Contact forces on a line: energy bounds for ABC with masses 1 : 1 : 3

Particles on a continuous line, at zero total momentum, have H = Σpᵢ²/2mᵢ − Σgᵢⱼ δ(xᵢ − xⱼ), with ħ = 1, masses m_A = 1, m_B = 1 and m_C = 3, and couplings g_AC = 1, g_BC = 2 and g_AB = 1, 2 or 5. Bound the bottom E of the spectrum of ABC, and test its stability.

Bounds given as decimals are rounded outwards (lower ones down, upper ones up), and decimal values of ε down. Percentages come from the printed numbers.

Pairs. If the kinetic energy is shared out as Σaᵢⱼpᵢⱼ², with pᵢⱼ conjugate to xᵢ − xⱼ, each attractive pair contributes at least −g²/4a. With μ the reduced mass, the naive a = 1/(4μ) drops the pairs' overall motion, and Hall and Post's a = (mᵢ + mⱼ)/(2μΣm) does not. Their optimized version also mixes spectators' momenta into each pᵢⱼ (particles are numbered alphabetically). Percentages are gaps to the best upper bound, relative to its size.
For g_AB = 1, the attractive pairs AB, AC and BC get a = (1/2, 1/3, 1/3) and E ≥ −1/2 − 3/4 − 3 = −17/4 (63%), or a = (2/5, 8/15, 8/15) and E ≥ −5/8 − 15/32 − 15/8 = −95/32 (14%). With p₁₂ = (p₁ − p₂)/2 − (3/17)p₃, p₁₃ = (p₁ − p₃)/2 − (9/28)p₂ and p₂₃ = (p₂ − p₃)/2 − (3/16)p₁, the shares can be a = (0.4382, 0.4067, 0.6078), rounded down, and E ≥ −2.831 (8.4%).
For g_AB = 2, the attractive pairs AB, AC and BC get a = (1/2, 1/3, 1/3) and E ≥ −2 − 3/4 − 3 = −23/4 (54%), or a = (2/5, 8/15, 8/15) and E ≥ −5/2 − 15/32 − 15/8 = −155/32 (30%). With p₁₂ = (p₁ − p₂)/2 − (1/9)p₃, p₁₃ = (p₁ − p₃)/2 − (3/16)p₂ and p₂₃ = (p₂ − p₃)/2 − (1/12)p₁, the shares can be a = (0.6641, 0.3258, 0.5344), rounded down, and E ≥ −4.145 (11%).
For g_AB = 5, the attractive pairs AB, AC and BC get a = (1/2, 1/3, 1/3) and E ≥ −25/2 − 3/4 − 3 = −65/4 (68%), or a = (2/5, 8/15, 8/15) and E ≥ −125/8 − 15/32 − 15/8 = −575/32 (86%). With p₁₂ = (p₁ − p₂)/2 − (1/18)p₃, p₁₃ = (p₁ − p₃)/2 + (1/12)p₂ and p₂₃ = (p₂ − p₃)/2 + (3/22)p₁, the shares can be a = (0.90731, 0.21948, 0.41275), rounded down, and E ≥ −10.451 (7.9%).

Orderings. Cut space into the orderings of the particles, and split each contact's g into shares y and y′ for the two orderings that meet there. In one ordering, give the particles numbers u that step up by y from left to right. Completing the squares |∂ᵢΨ + 2mᵢuᵢΨ|², with Σmu shifted to 0, absorbs those shares and leaves the energy ε = −2[Σmu² − (Σmu)²/Σm], so E ≥ min ε. One choice is y = g/2. Another is Barta's, 2mᵢuᵢ = −∂ᵢ ln ψ for ψ = exp(−Σκᵢⱼ|xᵢ − xⱼ|) with κ = μg, and then ε is ψ's local energy. Mirror images are counted together.
For g_AB = 1, κ = 1/2 (AB), 3/4 (AC) and 3/2 (BC).
ordering | ε for y = g/2 | 2mu from ψ | its ε
ABC | −4 | −5/4, −1, 9/4 | −17/8
ACB | −12/5 | −5/4, −3/4, 2 | −23/8
BAC | −8/5 | −2, −1/4, 9/4 | −23/8
Halving is limited by ABC, where u = (0, 1/2, 3/2) and E ≥ −2[7 − 5²/5] = −4 (53%). Barta's choice is limited by ACB, and gives E ≥ −23/8 (10%).
For g_AB = 2, κ = 1 (AB), 3/4 (AC) and 3/2 (BC).
ordering | ε for y = g/2 | 2mu from ψ | its ε
ABC | −32/5 | −7/4, −1/2, 9/4 | −5/2
ACB | −12/5 | −7/4, −3/4, 5/2 | −19/4
BAC | −17/5 | −5/2, 1/4, 9/4 | −4
Halving is limited by ABC, where u = (0, 1, 2) and E ≥ −2[13 − 7²/5] = −32/5 (72%). Barta's choice is limited by ACB, and gives E ≥ −19/4 (27%).
For g_AB = 5, κ = 5/2 (AB), 3/4 (AC) and 3/2 (BC).
ordering | ε for y = g/2 | 2mu from ψ | its ε
ABC | −92/5 | −13/4, 1, 9/4 | −53/8
ACB | −12/5 | −13/4, −3/4, 4 | −107/8
BAC | −68/5 | −4, 7/4, 9/4 | −83/8
Halving is limited by ABC, where u = (0, 5/2, 7/2) and E ≥ −2[43 − 13²/5] = −92/5 (90%). Barta's choice is limited by ACB, and gives E ≥ −107/8 (38%).

Best shares. Maximizing min ε, with y + y′ ≥ g at each contact, is a convex problem, whose solution is rounded here. The last column compares its multipliers with the orderings' probabilities in the best one-term trial state, each rounded so that they add up to 1. For g_AB = 1:
ordering | y | ε | probability
ABC | 0.183, 0.946 | −2.617 | 0.326 / 0.346
ACB | 0.508, 1.054 | −2.619 | 0.429 / 0.418
BAC | 0.817, 0.492 | −2.614 | 0.245 / 0.236
So E ≥ −2.619, and with six decimals in y, E ≥ −2.6169 (0.23%, 0.06 s).
For g_AB = 2:
ordering | y | ε | probability
ABC | 0.73, 0.794 | −3.757 | 0.318 / 0.364
ACB | 0.69, 1.206 | −3.755 | 0.401 / 0.363
BAC | 1.27, 0.31 | −3.757 | 0.281 / 0.273
So E ≥ −3.757, and with six decimals in y, E ≥ −3.756 (0.81%, 0.02 s).
For g_AB = 5:
ordering | y | ε | probability
ABC | 2.34, 0.17 | −9.786 | 0.340 / 0.390
ACB | 1.26, 1.83 | −9.744 | 0.318 / 0.270
BAC | 2.66, −0.26 | −9.824 | 0.342 / 0.340
So E ≥ −9.824, and with six decimals in y, E ≥ −9.785 (1.0%, 0.02 s).

Upper bounds. The state exp(−Σ c × gap between neighbours) is continuous if each rate c depends only on the two groups that the gap separates, and an ordering then has weight Π1/c, as does its mirror image.
For g_AB = 1, ψ has c = 5/4 (A|BC), 2 (B|AC) and 9/4 (C|AB), and the weighted mean of its ε gives E ≤ −229/88. Rates (1.3, 1.9, 2.3) give −2.6072, and a sum of six such terms gives −2.6109 (0.6 s).
For g_AB = 2, ψ has c = 7/4 (A|BC), 5/2 (B|AC) and 9/4 (C|AB), and the weighted mean of its ε gives E ≤ −3.682. Rates (1.8, 2.4, 2.4) give −3.709, and a sum of six such terms gives −3.726 (0.5 s).
For g_AB = 5, ψ has c = 13/4 (A|BC), 4 (B|AC) and 9/4 (C|AB), and the weighted mean of its ε gives E ≤ −9.506. Rates (3.4, 3.9, 2.7) give −9.615, and a sum of six such terms gives −9.686 (1.4 s).

Result. The same method bounds the fragments, whose energies are the break-up thresholds. For g_AB = 1, −2.6169 ≤ E ≤ −2.6109. The thresholds obey E(BC) ≥ −3/2, E(AC) ≥ −3/8 and E(AB) ≥ −1/4, so ABC is stable by at least 1.1. For g_AB = 2, −3.756 ≤ E ≤ −3.726. The thresholds obey E(BC) ≥ −3/2, E(AB) ≥ −1 and E(AC) ≥ −3/8, so ABC is stable by at least 2.2. For g_AB = 5, −9.785 ≤ E ≤ −9.686. The thresholds obey E(AB) ≥ −25/4, E(BC) ≥ −3/2 and E(AC) ≥ −3/8, so ABC is stable by at least 3.4.